Bottom of the lowest band, from local energies, in a one-dimensional lattice with a centre of inversion

A particle in the infinite continuum has H = −∇² + V, where

V = 2 C₁ − 0.8 C₂ − 0.4 C₃
C₁ = cos x
C₂ = cos 2x
C₃ = cos 5x

Here x is the position times the lattice's wave number b, and energies are in units of ħ²b²/2m. Bound the least energy E₀, which is measured from V's mean.

Bounds are rounded outwards (lower ones down, upper ones up). Percentages come from the printed numbers.

Term by term V ≥ −(2×1 + 0.8×1 + 0.4×1) = −3.2, and subdividing the cell proves V ≥ v = −2.57. To improve on E₀ ≥ −2.57, write H = (∇ + ∇S)†·(∇ + ∇S) + ε, with S real and periodic. Here ε = V + ∇²S − |∇S|² is the local energy of exp(−S). The first term is nonnegative and annihilates exp(−S), so min ε ≤ E₀ ≤ max ε (Barta).

Build S from C₁, C₂ and C₃. Each symmetrized wave C below has −∇²C = tC, so its coefficient in ∇Cᵢ·∇Cⱼ is that in CᵢCⱼ times (tᵢ + tⱼ − t)/2.

wave | t | size at most
C₁ | 1 | 1
C₂ | 4 | 1
C₃ | 25 | 1
C₄ = cos 3x | 9 | 1
C₅ = cos 4x | 16 | 1
C₆ = cos 6x | 36 | 1
C₇ = cos 7x | 49 | 1
C₈ = cos 10x | 100 | 1

C₁² = 1/2 + (1/2) C₂, so |∇C₁|² = 1/2 − (1/2) C₂
C₁C₂ = (1/2) C₁ + (1/2) C₄, so ∇C₁·∇C₂ = C₁ − C₄
C₁C₃ = (1/2) C₅ + (1/2) C₆, so ∇C₁·∇C₃ = (5/2) C₅ − (5/2) C₆
C₂² = 1/2 + (1/2) C₅, so |∇C₂|² = 2 − 2 C₅
C₂C₃ = (1/2) C₄ + (1/2) C₇, so ∇C₂·∇C₃ = 5 C₄ − 5 C₇
C₃² = 1/2 + (1/2) C₈, so |∇C₃|² = 25/2 − (25/2) C₈

For S = s₁C₁ + s₂C₂ + s₃C₃, ε has mean −0.5 s₁² − 2 s₂² − 12.5 s₃², and its terms include C₁ times 2 − s₁ − 2 s₁s₂, C₂ times −0.8 − 4 s₂ + 0.5 s₁² and C₃ times −0.4 − 25 s₃.

The coefficients 2, −0.2 and −0.016 would make ∇²S cancel V. Tuned for a term-by-term estimate, S = 1.2 C₁ − 0.01 C₃ gives
ε = −0.72125 + 0.8 C₁ − 0.08 C₂ − 0.15 C₃ + 0.06 C₅ − 0.06 C₆ + 0.00125 C₈.
The waves add up to at most 1.152 in size, so E₀ ≥ −1.88.

Tuned for the true minimum, S = 1.5 C₁ + 0.06 C₂ − 0.01 C₃ gives
ε = −1.13345 + 0.32 C₁ + 0.085 C₂ − 0.15 C₃ + 0.186 C₄ + 0.0822 C₅ − 0.075 C₆ − 0.006 C₇ + 0.00125 C₈.
Subdivision proves −1.470 ≤ ε ≤ −0.5 everywhere.

Since min ε is concave in S, it can be maximized numerically, and then proved by subdivision. The listed waves join S in order of their terms' sizes in the last ε above. The shortfall is measured from the upper end of −1.37976949 ≤ E₀ ≤ −1.37976948, which Ritz's method and a Schur complement give in 55 fully symmetric functions (the ground state is positive, so it has that symmetry).

waves in S | rounded coefficients of C₁, C₂, C₃ | E₀ ≥ | relative shortfall | time
C₁, C₂ and C₃ | 1.5, 0.05, −0.01 | −1.4191 | 2.9% | 10 ms
+ C₄, C₅ | 1.6, 0.07, −0.01 | −1.3855 | 0.42% | 17 ms
+ C₆, C₇, C₈ | 1.6, 0.10, −0.01 | −1.38013 | 0.026% | 33 ms
+ 8 more from the previous row's ε | 1.6, 0.10, −0.01 | −1.37976957 | 6.5×10⁻⁶% | 60 ms

Add one wave to C₁, C₂ and C₃ and optimize again. C₄ with a rounded coefficient of −0.040 gives E₀ ≥ −1.3985 (removing 52% of the shortfall), C₅ with 0.013 gives −1.3891 (76%), C₆ with −0.0022 gives −1.3941 (64%), C₇ with 0.00062 gives −1.4041 (38%) and C₈ with −6.4×10⁻⁵ gives −1.4164 (6.9%).

Second-order perturbation theory gives −2²×(1/2)/1 − 0.8²×(1/2)/4 − 0.4²×(1/2)/25 ≈ −2.083, which is provably too low, by about 51% of |E₀|.